Blume–Capel model on the stuffed kagome lattice, with J₁, J₁′, J₂, J₂′ and D

The infinite stuffed kagome lattice consists of the integer points (x, y), of type A where x and y are both even and B elsewhere, with metric R² = x² + xy + y². Each site has a spin S = 0 or ±1, and H = Σ J SᵢSⱼ + Σ D Sᵢ², counting each pair once, with couplings labelled by symmetry class.

class | R² | example | pairs per site
1 | 1 | (0,0) to (1,0), A–B | 3/2
1′ | 1 | (1,0) to (0,1), B–B | 3/2
2 | 3 | (0,0) to (1,1), A–B | 3/2
2′ | 3 | (−1,0) to (0,1), B–B | 3/2

Bound the ground-state energy per site, E₀, for (J₁, J₁′, J₂, J₂′, D) = (6, −1, −2, 2, −1), (−12, 12, −1, −2, 4), (3, 2, 1, −1, 5) and (−3, 2, 3, 2, 4).

With spatial averages Q = ⟨S²⟩ and C = ⟨SᵢSⱼ⟩, the energy per site is E = (3/2)J₁C₁ + (3/2)J₁′C₁′ + (3/2)J₂C₂ + (3/2)J₂′C₂′ + (1/4)DQ_A + (3/4)DQ_B. An inequality that holds in every state of a small cluster can be averaged over all the cluster's symmetry images. That makes it a linear constraint on these moments in any configuration, periodic or not. Below, a, b, c, … are the values on a cluster's sites, in order, and brackets give the classes of their pairs. Each step adds a constraint that the last optimum violates, and minimizes E again. The steps were picked from a wider search, with the final certificate known.

For (6, −1, −2, 2, −1), E = −(1/4)Q_A − (3/4)Q_B + 9C₁ − (3/2)C₁′ − 3C₂ + 3C₂′. Term by term, E ≥ −35/2 at the moments (Q_A, Q_B, C₁, C₁′, C₂, C₂′) = (1, 1, −1, 1, 1, −1).
On the triangle a (1,0), b (−1,1), c (0,1) [types BBB; ac, bc in class 1′; ab in 2′], the integer N = 2c−a−b has ⟨N⟩ = 0 and ⟨N²⟩ = 6Q_B − 8C₁′ + 2C₂′, so N(N−1) ≥ 0 gives L₁ = 3Q_B − 4C₁′ + C₂′ ≥ 0. It was −2 at the last optimum; now linear programming gives E ≥ −67/4 at (1, 1, −1, 1/2, 1, −1).
On the triangle a (−1,0), b (0,0), c (0,1) [types BAB; ab, bc in 1; ac in 2′], ab + ac + bc ≥ −1 in all 3³ states, so L₂ = 1 + 2C₁ + C₂′ ≥ 0. It was −2; now E ≥ −23/2 at (1, 1, −1, 1, 1, 1).
On (0,0), (1,0), (1,1) [types ABB; ab in 1; bc in 1′; ac in 2], ab − ac − bc ≥ −1 in all 3³ states, so L₃ = 1 + C₁ − C₁′ − C₂ ≥ 0. It was −2; now E ≥ −17/2 at (1, 1, −1, −1, 1, 1).
On (0,0), (1,0), (0,1) [types ABB; ab, ac in 1; bc in 1′], ab + ac + bc ≥ −1 in all 3³ states, so L₄ = 1 + 2C₁ + C₁′ ≥ 0. It was −2; now E ≥ −15/2 at (1, 1, −1/3, −1/3, 1, −1/3).
On (2,0), (0,1), (1,2) [types ABB; ab, ac in 2; bc in 2′], −ab − ac + bc ≥ −1 in all 3³ states, so L₅ = 1 − 2C₂ + C₂′ ≥ 0. It was −4/3; now E ≥ −7 at (1, 1, −1/2, 0, 1/2, 0).
The certificate is E + 7 = (21/8)L₂ + (9/4)L₃ + (3/4)L₄ + (3/8)L₅ + (1/4)(1 − Q_A) + (3/4)(1 − Q_B), in which no term is negative. From above, a search of periodic cells suggests S = +1 at (0,0), (1,1), (2,1), (1,2), (3,2), (2,3), (3,3); otherwise S = −1, with periods (4,0), (0,4) (16-site 2×2 cell). Per cell SᵢSⱼ sums to −12 over 24, 0 over 24, 12 over 24 and 0 over 24 pairs, which matches the optimum, so E₀ = −7.
Relative to the ordering energy (a uniformly random configuration’s energy minus this one’s), −2/3 + 7 = 19/3, the gap went 166%, 154%, 71%, 24%, 7.9%, 0, and dropping one constraint reopens it to 59% (L₂), 71% (L₃), 24% (L₄) or 7.9% (L₅). For general couplings the multipliers are (3J₁ − 6J₁′ + 9J₂ + 18J₂′)/16 on L₂, (3J₁ − 6J₁′ − 3J₂ − 6J₂′)/8 on L₃, (3J₁ + 6J₁′ − 3J₂ − 6J₂′)/8 on L₄, (6J₁′ + 6J₂′ − 3J₁ − 9J₂)/16 on L₅, −D/4 on (1 − Q_A) and −3D/4 on (1 − Q_B). Varying D alone, the proof holds for D ≤ 0.

For (−12, 12, −1, −2, 4), E = Q_A + 3Q_B − 18C₁ + 18C₁′ − (3/2)C₂ − 3C₂′. With L₁ to L₅, E ≥ −81/2 at (0, 0, 1, −1, 1, 1).
On (−1,0), (0,1) [types BB; in class 2′], (b−a)(b−a−1) ≥ 0 gives L₆ = Q_B − C₂′ ≥ 0. It was −1; now E ≥ −75/2 at (0, 1, 1, −1, 1, 1).
On (0,0), (1,1) [types AB; in class 2], a² − ab ≥ 0 in all 3² states, so L₇ = Q_A − C₂ ≥ 0. It was −1; now E ≥ −73/2 at (1, 1, 1, −1, 1, 1).
On the sites of L₄, −ab − ac + bc ≥ −1 in all 3³ states, so L₈ = 1 − 2C₁ + C₁′ ≥ 0. It was −2; now E ≥ −37/2 at (1, 1, 0, −1, 1, 1).
On (1,0), (0,1), (1,1) [types BBB; all pairs in class 1′], ab + ac + bc ≥ −1 in all 3³ states, so L₉ = 1 + 3C₁′ ≥ 0. It was −2; now E ≥ −25/2 at (1, 1, 1/3, −1/3, 1, 1).
On the sites of L₃, −ab − ac + bc ≥ −1 in all 3³ states, so L₁₀ = 1 − C₁ + C₁′ − C₂ ≥ 0. It was −2/3; now E ≥ −73/6 at (1/3, 0, 1/3, −1/3, 1/3, 0).
On (1,0), (0,1) [types BB; in class 1′], a² + b² + 2ab ≥ 0 in all 3² states, so L₁₁ = Q_B + C₁′ ≥ 0. It was −1/3, but (1/3, 1/3, 1/3, −1/3, 1/3, 1/3) still reaches −73/6.
On the sites of L₄, 2a² + b² + c² − 3ab − 3ac + 2bc ≥ 0 in all 3³ states, so L₁₂ = Q_A + Q_B − 3C₁ + C₁′ ≥ 0. It was −2/3, but (1/3, 1, 1/3, −1/3, 1/3, 1) still reaches −73/6.
On the rhombus a (0,0), b (1,0), c (0,1), d (1,1) [types ABBB; ab, ac in 1; bc, bd, cd in 1′; ad in 2], a² + b² + c² − 2ab − 2ac − ad + 2bc + bd + cd ≥ 0 in all 3⁴ states, so L₁₃ = Q_A + 2Q_B − 4C₁ + 4C₁′ − C₂ ≥ 0. It was −2/3; now E ≥ −23/2 at (1, 1, 1/3, −1/3, 1/3, 1).
The certificate is E + 23/2 = 6L₈ + 2L₉ + (3/2)L₁₃ + (1/2)(1 − Q_A) + 3(1 − C₂′). Take S = −1 at (0,1), (3,1), (1,2); otherwise S = +1, with periods (2,2), (−2,4) (12-site √3×√3 cell). Per cell SᵢSⱼ sums to 6 over 18, −6 over 18, 6 over 18 and 18 over 18 pairs, which matches the optimum, so E₀ = −23/2.
Relative to the ordering energy, 8/3 + 23/2 = 85/6, the gap went 205%, 184%, 176%, 49%, 7.1%, 4.7%, 4.7%, 4.7%, 0, and dropping one constraint reopens it to 19% (L₈), 28% (L₉) or 4.7% (L₁₃). The simpler choice of S = −1 at (1,0); otherwise S = +1, with periods (2,0), (0,2) (4-site cell) has moments (1, 1, 1/3, −1/3, 1/3, −1/3), so the certificate's nonzero term is 1 − C₂′ = 4/3, and it lies 3·(4/3) = 4 above the lower bound.

For (3, 2, 1, −1, 5), E = (5/4)Q_A + (15/4)Q_B + (9/2)C₁ + 3C₁′ + (3/2)C₂ − (3/2)C₂′. With L₁ to L₁₃, E ≥ −15/4 at (0, 0, −1/2, 0, −1, 0).
On (0,0), (1,0) [types AB; in class 1], b² + ab ≥ 0 in all 3² states, so L₁₄ = Q_B + C₁ ≥ 0. It was −1/2; now E ≥ −13/4 at (0, 1/3, −1/3, −1/3, −1, 1/3).
On the sites of L₇, a² + ab ≥ 0 in all 3² states, so L₁₅ = Q_A + C₂ ≥ 0. It was −1; now E ≥ −2 at (1, 1/3, −1/3, −1/3, −1, 1/3).
On the sites of L₇, b² + ab ≥ 0 in all 3² states, so L₁₆ = Q_B + C₂ ≥ 0. It was −2/3; now E ≥ −11/6 at (1/3, 1/3, −1/3, −1/3, −1/3, 1/3).
On the sites of L₄, 2a² + b² + c² + 3ab + 3ac + 2bc ≥ 0 in all 3³ states, so L₁₇ = Q_A + Q_B + 3C₁ + C₁′ ≥ 0. It was −2/3; now E ≥ −7/6 at (2/3, 2/3, −1/3, −1/3, −2/3, 2/3).
On the rhombus a (0,0), b (1,0), c (0,1), d (1,1) [types ABBB], add these lines, whose means follow the arrows:
  2a² → 2Q_A
  b² + c² + d² → 3Q_B
  3(ab + ac) → 6C₁
  2(bc + bd + cd) → 6C₁′
  3ad → 3C₂
Over 3⁴ states the least sum is 0, so L₁₈ = 2Q_A + 3Q_B + 6C₁ + 6C₁′ + 3C₂ ≥ 0. It was −8/3; now E ≥ −1/4 at (1, 2/3, −2/3, 1/3, −2/3, 2/3).
The certificate is E + 1/4 = (1/4)L₄ + (3/2)L₆ + (1/4)L₁₄ + (3/8)L₁₆ + (1/2)L₁₇ + (3/8)L₁₈. Take S = +1 at (0,0), (2,0), (0,2); S = 0 at (0,1), (3,1), (1,2); otherwise S = −1, with periods (2,2), (−2,4) (12-site √3×√3 cell). Per cell SᵢSⱼ sums to −12 over 18, 6 over 18, −12 over 18 and 12 over 18 pairs, which matches the optimum, so E₀ = −1/4.
Relative to the ordering energy, 10/3 + 1/4 = 43/12, the gap went 98%, 84%, 49%, 44%, 26%, 0, and dropping one constraint reopens it to 35% (L₆), 2.3% (L₁₆), 7.0% (L₁₇) or 26% (L₁₈). Dropping just L₄ or L₁₄ costs nothing. As Q_A = 1 − L₄ − L₁₄ + L₁₇, and Q_A ≤ 1 always, any configuration within ε of E₀ has 1 − 4ε ≤ Q_A ≤ 1.

For (−3, 2, 3, 2, 4), E = Q_A + 3Q_B − (9/2)C₁ + 3C₁′ + (9/2)C₂ + 3C₂′. With L₁ to L₁₈, E ≥ −6 at (1, 1, 1/3, −1/3, −1, −1).
On the sites of L₅, ab + ac + bc ≥ −1 in all 3³ states, so L₁₉ = 1 + 2C₂ + C₂′ ≥ 0. It was −2; now E ≥ −29/10 at (1, 1/5, 2/5, 0, −1/5, −3/5).
On the sites of L₆, a² + b² + 2ab ≥ 0 in all 3² states, so L₂₀ = Q_B + C₂′ ≥ 0. It was −2/5; now E ≥ −21/8 at (1, 1/3, 5/12, −1/12, −1/3, −1/3).
On the sites of L₄, b² + c² − ab − ac + 2bc ≥ 0 in all 3³ states, so L₂₁ = Q_B − C₁ + C₁′ ≥ 0. It was −1/6; now E ≥ −22/9 at (8/9, 5/9, 4/9, −1/9, −2/9, −5/9).
On the sites of L₂, −ab + ac − bc ≥ −1 in all 3³ states, so L₂₂ = 1 − 2C₁ + C₂′ ≥ 0. It was −4/9; now E ≥ −17/7 at (4/7, 3/7, 2/7, −1/7, −2/7, −3/7).
On the sites of L₅, 2a² + b² + c² + 3ab + 3ac + 2bc ≥ 0 in all 3³ states, so L₂₃ = Q_A + Q_B + 3C₂ + C₂′ ≥ 0. It was −2/7; now E ≥ −9/4 at (3/4, 1/2, 1/4, −1/4, −1/4, −1/2).
On a (0,0), b (1,0), c (2,0), d (2,1), e (0,2) [types ABABA], add:
  3e² → 3Q_A
  3(b² + d²) → 6Q_B
  −3(bc + cd) → −6C₁
  6(be + de) → 12C₂
  6bd → 6C₂′
  ac + ae − 2ce → 0, in a further class 3′, with R² = 4
Over 3⁵ states the least sum is −1, so L₂₄ = 1 + 3Q_A + 6Q_B − 6C₁ + 12C₂ + 6C₂′ ≥ 0. It was −5/4; now E ≥ −2 at (1, 5/9, 2/9, −1/3, −2/9, −5/9).
On a (0,0), b (1,0), c (2,0), d (−1,1), e (0,1), f (0,2) [types ABABBA], add:
  3a² → 3Q_A
  3(b² + d² + e²) → 9Q_B
  3ef − 6(ab + ad + ae) → −15C₁
  6(be + de) → 12C₁′
  3(bf + df) → 6C₂
  6bd → 6C₂′
  ac + cf − 2af → 0, in class 3′
Over 3⁶ states the least sum is −1, so L₂₅ = 1 + 3Q_A + 9Q_B − 15C₁ + 12C₁′ + 6C₂ + 6C₂′ ≥ 0. It was −3; now E ≥ −5/4 at (1, 1/3, 0, −1/4, −1/3, −1/3).
The certificate is E + 5/4 = (3/4)L₁₉ + (1/8)L₂₄ + (1/4)L₂₅ + (1/8)(1 − Q_A). Take S = 0 at (0,−3), (1,−3), (3,−3), (3,−2), (−1,0), (0,1), (1,1), (2,1), (4,1), (3,2), (−1,4), (1,5); S = −1 at (0,−2), (1,−2), (0,−1), (3,−1), (0,0), (1,0), (2,0), (3,0), (−1,1), (4,2), (0,3), (1,3), (3,3), (4,3), (0,4), (0,5), (0,6), (1,6); otherwise S = +1, with periods (6,0), (−4,8) (48-site cell). Per cell SᵢSⱼ sums to 24 over 72, −16 over 72, −40 over 72 and 12 over 72 pairs, and the moments are (1, 2/3, 1/3, −2/9, −5/9, 1/6), so −5/4 ≤ E₀ ≤ −7/6. The gap, (3/4)·(1/18) + (1/8)·(1/3) = 1/12, comes from L₁₉ = 1/18 and L₂₄ = 1/3. The search did not close it.
Relative to the ordering energy, 8/3 + 7/6 = 23/6, the gap went 126%, 45%, 38%, 33%, 33%, 28%, 22%, 2.2%, and dropping one constraint widens it to 12% (L₁₉), 8.7% (L₂₄) or 22% (L₂₅). The simpler choice of S = 0 at (−1,−1), (1,−1), (2,−1), (3,−1), (0,1), (4,1), (3,2), (−1,4); S = −1 at (0,−1), (0,0), (1,0), (2,0), (3,0), (−1,1), (2,1), (4,2), (0,3), (1,3), (3,3), (4,3), (0,4); otherwise S = +1, with periods (6,0), (0,6) (36-site 3×3 cell) has moments (1, 19/27, 1/3, −7/27, −16/27, 13/54), so the certificate's nonzero terms are L₁₉ = 1/18, L₂₄ = 5/9 and L₂₅ = 1/9, and it lies (3/4)·(1/18) + (1/8)·(5/9) + (1/4)·(1/9) = 5/36 above the lower bound.

The searches whose results were kept took 1 s.